Particular solutions in a notched hexagon

The vertices are A(1, 0), B(2, 2), C(7, 2), D(6, 5), E(1, 6) and F(0, 1), anticlockwise. Enclose the lowest eigenvalues of the continuum −∇² with hard walls.

Bounds are rounded outwards (lower ones down, upper ones up), and the relative error ε is rounded up.

In polar coordinates about a corner, with θ = 0 on the next side and continuous across the polygon, write [ν] = J_ν(1.05r) sin νθ. If ν is a multiple of 180°/angle, this vanishes on both adjacent sides. The sum u of the terms below solves −∇²u = 1.05²u exactly, and is fitted to be small on the walls. Every fit starts from an accurate finite-element estimate of the level.

corner | angle | terms | r, θ at (3, 4) | value there
A | 71.57° | 2.41[2.515] | 4.472, 0.0° | 0
B | 243.43° | 0.64[0.739] + 1.16[1.479] − 0.33[2.218] − 2.27[2.958] − 1.47[3.697] + 1[4.437] | 2.236, 63.4° | 0.883
C | 71.57° | 1.37[2.515] | 4.472, 45.0° | 0.410
D | 119.74° | 0.86[1.503] + 0.39[3.006] − 1.85[4.510] | 3.162, 29.7° | 0.242
E | 90° | 2.33[2] − 1.02[4] | 2.828, 56.3° | 1.137
F | 123.69° | −0.29[1.455] + 3.35[2.911] − 1.72[4.366] | 4.243, 90.0° | −1.672

side | u at its midpoint, corner by corner | proved bound on its size along the side
AB | 0.0164 + 0.3206 − 0.4393 + 0.0925 = −0.0098 | 0.015
BC | −0.996 + 0.269 − 0.117 + 0.860 = 0.016 | 0.035
CD | 0.6177 − 1.0653 − 0.0569 + 0.5033 = −0.0012 | 0.014
DE | −0.036 + 0.595 + 0.235 − 0.817 = −0.023 | 0.024
EF | 1.098 − 0.128 − 0.208 − 0.752 = 0.010 | 0.026
FA | −0.0782 + 0.2083 + 0.1449 − 0.2581 = 0.0169 | 0.019

On the disc of radius 1.55 about (3, 4), the angular mean of u is 1.000 J₀(1.05r), whose square integrates to 1.000²π×1.55²(J₀² + J₁²), with J₀ = 0.440 and J₁ = 0.572 at the rim. So ‖u‖ ≥ 1.98. Then ε = (wall maximum)√area/‖u‖ ≤ 0.035√23/1.98 ≤ 0.085, and Moler–Payne puts a level between 1.05²/(1 ± ε), in [1.01, 1.21]. It is λ₁, since finite elements prove λ₂ ≥ 1.94. Longer sums, with the wavenumber refitted, give:

terms | relative error ε | lower | upper | time
24 | 0.0037 | 1.0889 | 1.0971 | 0.3 s
32 | 0.00049 | 1.0924 | 1.0936 | 0.4 s
40 | 6.6×10⁻⁵ | 1.09296 | 1.09311 | 0.5 s
48 | 3.7×10⁻⁵ | 1.092993 | 1.093075 | 0.6 s

With one corner left out and all 40 terms placed at the others, ε is 0.23 without B (ν = 0.739), 0.012 without D (ν = 1.503), 0.0011 without F (ν = 1.455), 0.00034 without C (ν = 2.515), 7.1×10⁻⁵ without E (ν = 2) and 5.1×10⁻⁵ without A (ν = 2.515).

Higher levels are enclosed in the same way, and numbered by finite-element bounds on their neighbours.

level | the one before ≤ | the next ≥ | ε, 48 terms | enclosure
2 | 1.10 | 3.10 | 6.5×10⁻⁵ | 1.95738 to 1.95765
3 | 1.96 | 3.42 | 0.00015 | 3.14883 to 3.14978
4 | 3.15 | 4.15 | 7.9×10⁻⁵ | 3.47512 to 3.47568